Certifying the spin gap of a C₁₂H₁₂ dianion with one octagon in the Hubbard model

The neutral parent is C₁₂H₁₂, with the SMILES C=C1C=CC(=C)C(=C)C=CC1=C. Its 12 carbons, numbered in that order, have one π orbital each, and the 12 bonds are 1–2–3–4–5–6, 7–8, 9–10–11–12, 2–11, 5–7 and 7–9. The Hamiltonian is H = −t Σ hᵢⱼ + U Σ nᵢ↑nᵢ↓, where hᵢⱼ = Σσ (c†ᵢσ cⱼσ + h.c.) hops along a bond. Here t = 1 and U = 3, so energies are in units of t.

For 14 π electrons in this finite lattice model, E(S) is the lowest energy with total spin S. Which spin lies lowest, and by how much?

Bounds are rounded outwards (lower ones down, upper ones up). Gaps and ratios come from the rounded numbers.

The Hückel levels are ±2.247, ±1.879, ±1.532, ±0.802, ±0.555 and ±0.347, so 14 free electrons close a shell below a gap of 0.208. Atom by atom, the frontier orbitals are (0.42, −0.15, −0.22, 0.22, 0.15, −0.42, 0.15, −0.42, 0.22, −0.22, −0.15, 0.42) at 0.347 and (0.30, −0.16, −0.37, 0.37, 0.16, −0.30, −0.16, 0.30, −0.37, 0.37, 0.16, −0.30) at 0.555. The table has the first four of the six possible spins.

S | multiplets | free electrons | E(S) ≤ (Lanczos vector)
0 | 169,884 | −14.03 | −3.541
1 | 283,140 | −13.82 | −3.478
2 | 141,570 | −12.67 | −3.003
3 | 30,030 | −10.59 | −1.826

The trial states suggest Δ = E(1) − E(0) ≈ 0.063, but a positive lower bound on Δ needs a lower bound on E(1) above −3.541. We minimize ⟨H⟩ over moments for which ⟨A†B⟩ is a positive semidefinite matrix, and verify the dual solution in interval arithmetic. The sector enters as ⟨A†Z⟩ = 0 for Z = Σnᵢ − 14 and the total Sᶻ − S and S⁺, which annihilate a multiplet's top state. Moments are averaged over the four permutations of the atoms that preserve H. Rung 0 draws A and B from 1, cᵢσ, nᵢ, nᵢ↑nᵢ↓, cᵢ↑cᵢ↓ and the spins Sᵢ, and each later rung adds a family, all together with adjoints, spin-rotated images and i ↔ j.

rung | added | moments | seconds | E(0) ≥ | E(1) ≥ | Δ ≥ | Δ ≤
0 | – | 144 and 255 | 0.5 | −8.031 | −7.824 | −4.283 | 4.553
1 | nᵢ↓cᵢ↑ on the 12 atoms | 198 and 363 | 0.7 | −4.652 | −4.470 | −0.929 | 1.174
2 | Sᶻᵢcⱼ↑ + S⁻ᵢcⱼ↓ on the 12 bonds | 388 and 755 | 2.2 | −4.037 | −3.945 | −0.404 | 0.559
3 | Sᶻᵢcₖ↑ + S⁻ᵢcₖ↓ on the 16 pairs i, k two bonds apart | 818 and 1687 | 14 | −3.933 | −3.835 | −0.294 | 0.455
4 | c†ᵢσ cⱼσ′ and cᵢσ cⱼσ′ on the 12 bonds | 1023 and 2210 | 24 | −3.923 | −3.820 | −0.279 | 0.445
5 | c†ⱼ↓cᵢ↑cᵢ↓ on the 12 bonds | 1427 and 3047 | 45 | −3.862 | −3.750 | −0.209 | 0.384
6 | nᵢcⱼ↑ on the 12 bonds | 1948 and 4092 | 77 | −3.793 | −3.693 | −0.152 | 0.315

No rung proves Δ > 0: the last leaves 0.215 between the bounds on E(1), which is 3.4 times the expected gap. The differences of each rung's two lower bounds, 0.182, 0.092, 0.098, 0.103, 0.112 and 0.100 from rung 1 on, are only estimates. At rung 3, a rotation-invariant mixture with only ⟨S²⟩ ≥ 2 has 818 moments and gives E(1) ≥ −3.936, a loss of 0.101. Keeping Sᶻ = 1 but dropping the condition on S⁺ gives −3.835, with no loss at these digits.

Some uncertified moments at rung 6, beside the symmetry-averaged trial states', are:

moment | S = 0, optimum | S = 0, trial | S = 1, optimum | S = 1, trial
⟨Sᶻ₁⟩ | 0.000 | 0.000 | 0.184 | 0.178
⟨Sᶻ₂⟩ | 0.000 | 0.000 | −0.003 | −0.015
⟨Sᶻ₃⟩ | 0.000 | 0.000 | 0.070 | 0.087
⟨h₁₂⟩ | 1.158 | 1.188 | 1.131 | 1.188
⟨h₂₃⟩ | 0.969 | 0.946 | 0.984 | 0.994
⟨h₂,₁₁⟩ | 0.799 | 0.753 | 0.793 | 0.692
⟨h₃₄⟩ | 1.172 | 1.214 | 1.140 | 1.135
electrons per orbital at −0.347 | 1.846 | 1.810 | 1.740 | 1.805
electrons per orbital at 0.347 | 1.224 | 1.529 | 1.073 | 1.042
electrons per orbital at 0.555 | 0.659 | 0.496 | 0.878 | 1.034
electrons per orbital at 0.802 | 0.401 | 0.316 | 0.433 | 0.260

For other values of U the first rungs give these lower bounds on Δ.

U | E(0) ≤ | E(1) ≤ | difference | rung 1 | rung 2 | rung 3 | rung 4
1 | −10.131 | −10.018 | 0.113 | −0.122 | 0.001 | 0.036 | 0.043
2 | −6.662 | −6.586 | 0.076 | −0.547 | −0.221 | −0.141 | −0.129
4 | −0.686 | −0.629 | 0.057 | −1.251 | −0.548 | −0.418 | −0.400
8 | 9.201 | 9.247 | 0.046 | −2.015 | −0.844 | −0.678 | −0.653
16 | 26.444 | 26.468 | 0.024 | −2.504 | −1.005 | −0.807 | −0.792